Completing the square for an octic potential in two dimensions

(a) A particle in two dimensions has H = −∇² + V with V = 9r⁸ (ħ²/2m = 1). E₀ is its lowest energy with angular momentum ℓ = 1. Bound E₀ from below by factorizing H, and from above by a trial state.
(b) As in (a), with ℓ = 2.

Bounds are rounded outwards (lower ones down, upper ones up). Gaps, and the percentages by which bounds miss, come from the rounded numbers as printed.

(a) Writing ψ = re^(iθ)f(r) makes f a radial function in 4 dimensions, with ∇²f = f″ + 3f′/r and weight r³.

For real W(r), integrating ‖f′ + Wf‖² by parts gives H = A†A + U, with A = d/dr + W and U = V + div W − W², where div W = W′ + 3W/r (it is enough to treat f that vanish near r = 0). As A†A ≥ 0, E₀ ≥ inf U, and a number lies under U if the difference can be written with no negative term.

With W = ar, U = 9r⁸ − a²r² + 4a, and inf U is largest near a = 3.10. For W = 3r,
  div W = 12 and W² = 9r²
  U = 9r⁸ − 9r² + 12
  U − 116/15 = 9r⁸ − 9r² + 64/15 = 9(r⁴ − 3/8)² + (27/4)(r² − 2/3)² + 1/960 ≥ 0
so E₀ ≥ 116/15 > 7.73.

Upper bound. The mean energy of any trial state is at least E₀. The state f = e^(−ar²/2) has ⟨rⁿ⁺²⟩/⟨rⁿ⟩ = (n + 4)/(2a), and kinetic energy 2a. So ⟨H⟩ = 2a + 1080/a⁴, which has a minimum near a = 4.64, and a = 5 gives E₀ ≤ 10 + 216/125 = 1466/125 < 11.73.

A more flexible state does better. Take f = (1 + 5r²)φ with φ = e^(−7r²/2), so that f′/φ = 3r − 35r³. Averaging over the normalized φ², ⟨rⁿ⁺²⟩/⟨rⁿ⟩ = (n + 4)/14, so ⟨r²⟩ = 2/7, ⟨r⁴⟩ = 6/49, ⟨r⁶⟩ = 24/343, ⟨r⁸⟩ = 120/2401, ⟨r¹⁰⟩ = 720/16807 and ⟨r¹²⟩ = 720/16807. Then
  norm = ⟨25r⁴ + 10r² + 1⟩ = 150/49 + 20/7 + 1 = 339/49
  kinetic = ⟨1225r⁶ − 210r⁴ + 9r²⟩ = 600/7 − 180/7 + 18/7 = 438/7
  potential = ⟨225r¹² + 90r¹⁰ + 9r⁸⟩ = 162000/16807 + 64800/16807 + 1080/2401 = 33480/2401
and E₀ ≤ (438/7 + 33480/2401)/(339/49) = 61238/5537 < 11.06.

So 7.73 ≤ E₀ ≤ 11.06, a gap of 31% of the height above the bottom of the well. Numerically (uncertified) E₀ ≈ 10.823. On the same scale the lower bound misses it by 29%, and the upper bounds 11.73 and 11.06 by 8.4% and 2.2%. In the numerical state, ⟨A†A⟩ makes up 34% of E₀ − 116/15 and ⟨U − 116/15⟩ the other 66%.

(b) Writing ψ = r²e^(2iθ)f(r) makes f a radial function in 6 dimensions, with ∇²f = f″ + 5f′/r and weight r⁵.

For real W(r), integrating ‖f′ + Wf‖² by parts gives H = A†A + U, with A = d/dr + W and U = V + div W − W², where div W = W′ + 5W/r (it is enough to treat f that vanish near r = 0).

With W = ar, U = 9r⁸ − a²r² + 6a, and inf U is largest near a = 3.96. For W = 4r,
  div W = 24 and W² = 16r²
  U = 9r⁸ − 16r² + 24
  U − 74/5 = 9r⁸ − 16r² + 46/5 = 9(r⁴ − 3/5)² + (54/5)(r² − 20/27)² + 23/675 ≥ 0
so E₀ ≥ 74/5 = 14.8.

With W = kr⁴ + br³ + ar, U = (9 − k²)r⁸ − 2bkr⁷ − b²r⁶ − 2akr⁵ − 2abr⁴ + 9kr³ + (8b − a²)r² + 6a, and inf U is largest near a = 3.42, b = −0.841 and k = 2.90. For W = 23r⁴/8 − 33r³/40 + 137r/40,
  div W = 207r³/8 − 33r²/5 + 411/20 and W² = 529r⁸/64 − 759r⁷/160 + 1089r⁶/1600 + 3151r⁵/160 − 4521r⁴/800 + 18769r²/1600
  U = 47r⁸/64 + 759r⁷/160 − 1089r⁶/1600 − 3151r⁵/160 + 4521r⁴/800 + 207r³/8 − 29329r²/1600 + 411/20
  U − 1883/100 = (r − 1)²[(r − 2/3)²(47r⁴/64 + 8703r³/1280 + 25227r²/1280 + 387r/20 + 387/100) + 1507r⁵/3840 + 461r⁴/11520] + r⁶/1600 + 3r⁵/160 ≥ 0
so E₀ ≥ 1883/100 = 18.83.

Upper bound. The state f = e^(−ar²/2) has ⟨rⁿ⁺²⟩/⟨rⁿ⟩ = (n + 6)/(2a), and kinetic energy 3a. So ⟨H⟩ = 3a + 3240/a⁴, which has a minimum near a = 5.33, and a = 5 gives E₀ ≤ 15 + 648/125 = 2523/125 < 20.19.

A more flexible state does better. Take f = (1 + 5r²)φ with φ = e^(−15r²/4), so that f′/φ = 5r/2 − 75r³/2. Averaging over the normalized φ², ⟨rⁿ⁺²⟩/⟨rⁿ⟩ = (n + 6)/15, so ⟨r²⟩ = 2/5, ⟨r⁴⟩ = 16/75, ⟨r⁶⟩ = 32/225, ⟨r⁸⟩ = 128/1125, ⟨r¹⁰⟩ = 1792/16875 and ⟨r¹²⟩ = 28672/253125. Then
  norm = ⟨25r⁴ + 10r² + 1⟩ = 16/3 + 4 + 1 = 31/3
  kinetic = ⟨5625r⁶/4 − 375r⁴/2 + 25r²/4⟩ = 200 − 40 + 5/2 = 325/2
  potential = ⟨225r¹² + 90r¹⁰ + 9r⁸⟩ = 28672/1125 + 3584/375 + 128/125 = 40576/1125
and E₀ ≤ (325/2 + 40576/1125)/(31/3) < 19.22.

So 18.83 ≤ E₀ ≤ 19.22, a gap of 2.1% of the height above the bottom of the well. Numerically (uncertified) E₀ ≈ 18.925. On the same scale the lower bounds 14.80 and 18.83 miss it by 22% and 0.50%, and the upper bounds 20.19 and 19.22 by 6.7% and 1.6%. In the numerical state, and for the last W, ⟨A†A⟩ makes up 1% of E₀ − 1883/100 and ⟨U − 1883/100⟩ the other 99%.